Relaxation of a shock in a biased exclusion process with up to 2 particles a site

A particle hops from a site with a to a neighbour with b at rate u(a)v(b) times 16/17 to the right and 1/17 to the left, where u(1…2) = 1, 3 and v(0…1) = 3, 2. Detailed balance makes minus the generator similar to a symmetric H = Σhᵢ on the infinite chain. Bound Δ, the infimum of its positive spectrum over finite changes to the empty chain, the full chain and the kink that is empty on the left and full on the right.

All bounds are rounded outwards (lower ones down, upper ones up). The percentage width comes from the printed bounds, as does the percentage after “more than”, which is rounded up.

By occupations, minus the generator has these nonzero blocks on one bond:
01 10: [[3,−3], [−48,48]]/17, eigenvalues 0, 3
02 11 20: [[9,−9,0], [−32,34,−2], [0,−144,144]]/17, characteristic polynomial x(289x² − 3179x + 5922), eigenvalues 0, 2.38, 8.62
12 21: [[6,−6], [−96,96]]/17, eigenvalues 0, 6
The largest eigenvalue of any block is at most 87/10. The slowest blocks on two bonds are
001 010 100: [[3,−3,0], [−48,51,−3], [0,−48,48]]/17, eigenvalues 0, 39/17, 63/17
002 011 020 101 110 200: [[9,−9,0,0,0,0], [−32,37,−2,−3,0,0], [0,−144,153,0,−9,0], [0,−48,0,51,−3,0], [0,0,−32,−48,82,−2], [0,0,0,0,−144,144]]/17, eigenvalues 0, 2.00, 3.28, 4.64, 8.64, …
012 021 102 111 120 201 210: [[9,−6,−3,0,0,0,0], [−96,105,0,−9,0,0,0], [−48,0,57,−9,0,0,0], [0,−32,−32,68,−2,−2,0], [0,0,0,−144,150,0,−6], [0,0,0,−144,0,147,−3], [0,0,0,0,−96,−48,144]]/17, eigenvalues 0, 2.59, 4.19, 6.71, 7.38, …
022 112 121 202 211 220: [[9,−9,0,0,0,0], [−32,40,−6,−2,0,0], [0,−96,102,0,−6,0], [0,−144,0,153,−9,0], [0,0,−96,−32,130,−2], [0,0,0,0,−144,144]]/17, eigenvalues 0, 2.19, 5.52, 7.47, 8.77, …
122 212 221: [[6,−6,0], [−96,102,−6], [0,−96,96]]/17, eigenvalues 0, 78/17, 126/17

Upper bounds. A lone particle or hole has the band w(1 − (8/17)cos k), with w = 3 or 6, so Δ ≤ 27/17. A kink's sector has exactly one zero mode, so by min–max the second level of any truncation is at least Δ. The configurations …0022…, …001122…, …0010122…, …002022…, …0012122… give [[9,−9,0,0,0], [−32,43,−3,−2,−6], [0,−48,60,0,0], [0,−144,0,162,0], [0,−96,0,0,111]]/17, whose lowest level is about 0.0200 and whose second is at most 2.18. A droplet, a few particles in the empty chain or holes in the full one, has no zero mode, so its first level counts. It is taken up to translation, at k = 0. Keeping more and more configurations:
sector of | configurations kept | Δ ≤ | seconds, including any abandoned larger truncations
…0022… | 5, 19, 147 | 2.18, 1.78, 1.643 | 0.5
…00122… | 6, 22, 164 | 2.66, 1.95, 1.69 | 0.4
…00200… | 3, 5, 9, 15, 31 | 3.49, 3.22, 3.15, 3.14, 3.14 | 0.03
…002100… | 8, 19, 53, 134, 526 | 4.98, 4.69, 4.62, 4.61, 4.61 | 0.8
…22022… | 3, 5, 9, 15, 31 | 5.59, 5.37, 5.35, 5.35, 5.35 | 0.03
…220122… | 8, 19, 53, 134, 526 | 6.70, 6.59, 6.59, 6.59, 6.59 | 0.7

Lower bounds. Let εₘ be the least nonzero level of m consecutive terms with open ends. Terms more than 1 apart commute, so their products are ≥ 0, and ‖h‖ ≤ 8.7. Squaring the block and adding its translates, as Knabe did, then gives Δ ≥ (mεₘ − 8.7)/(m − 1). Gosset and Mozgunov's weights j(m + 1 − j) on the terms give (28/27)(ε₆ − 261/280) at m = 6. More flexibly, a semidefinite program makes Σᵢⱼhᵢhⱼ/(m − |i − j|) − γΣhᵢ/m + Y⊗1 − 1⊗Y ≥ 0 on the block, where Y acts on the excited states of m − 1 terms, within each class of strings that they connect. Over all translates Y cancels and only distant products are missing, so H² ≥ γH and Δ ≥ γ.
m | largest matrix | εₘ ≥ | particles in it | Knabe | Gosset–Mozgunov | unknowns in Y | γ | seconds
2 | 7 | 2.004 | 2 | none | none | 5 | 1.58823 | 0.03
3 | 19 | 1.850 | 2 | none | none | – | not run | <0.01
4 | 51 | 1.769 | 4 | none | 0.0345 | – | not run | 0.02
5 | 141 | 1.712 | 4 | none | 0.513 | – | not run | 0.04
6 | 393 | 1.680 | 4 | 0.276 | 0.775 | – | not run | 0.4

What mattered at m = 2. Each version of that inequality is limited by a worst block state (uncertified), whose products at distance 0, 1, … add up to about the best γ, in units of its energy. With Y = 0 it has 40, 60% of its energy on successive terms, whereas Y forces equal shares.
version | % of its energy in the leading parts of h, by particles n on the bond | products by distance | γ
Y = 0 | n = 2: 62, n = 1: 38 | 2.636, −1.216 | 1.42
full | n = 1: 100 | 3.000, −1.412 | 1.58823

So 1.58823 ≤ Δ ≤ 27/17, a width of under 0.001% of the upper bound. No kink or droplet has a positive level more than 0.00034% below the lower of the lone particle's and hole's bands.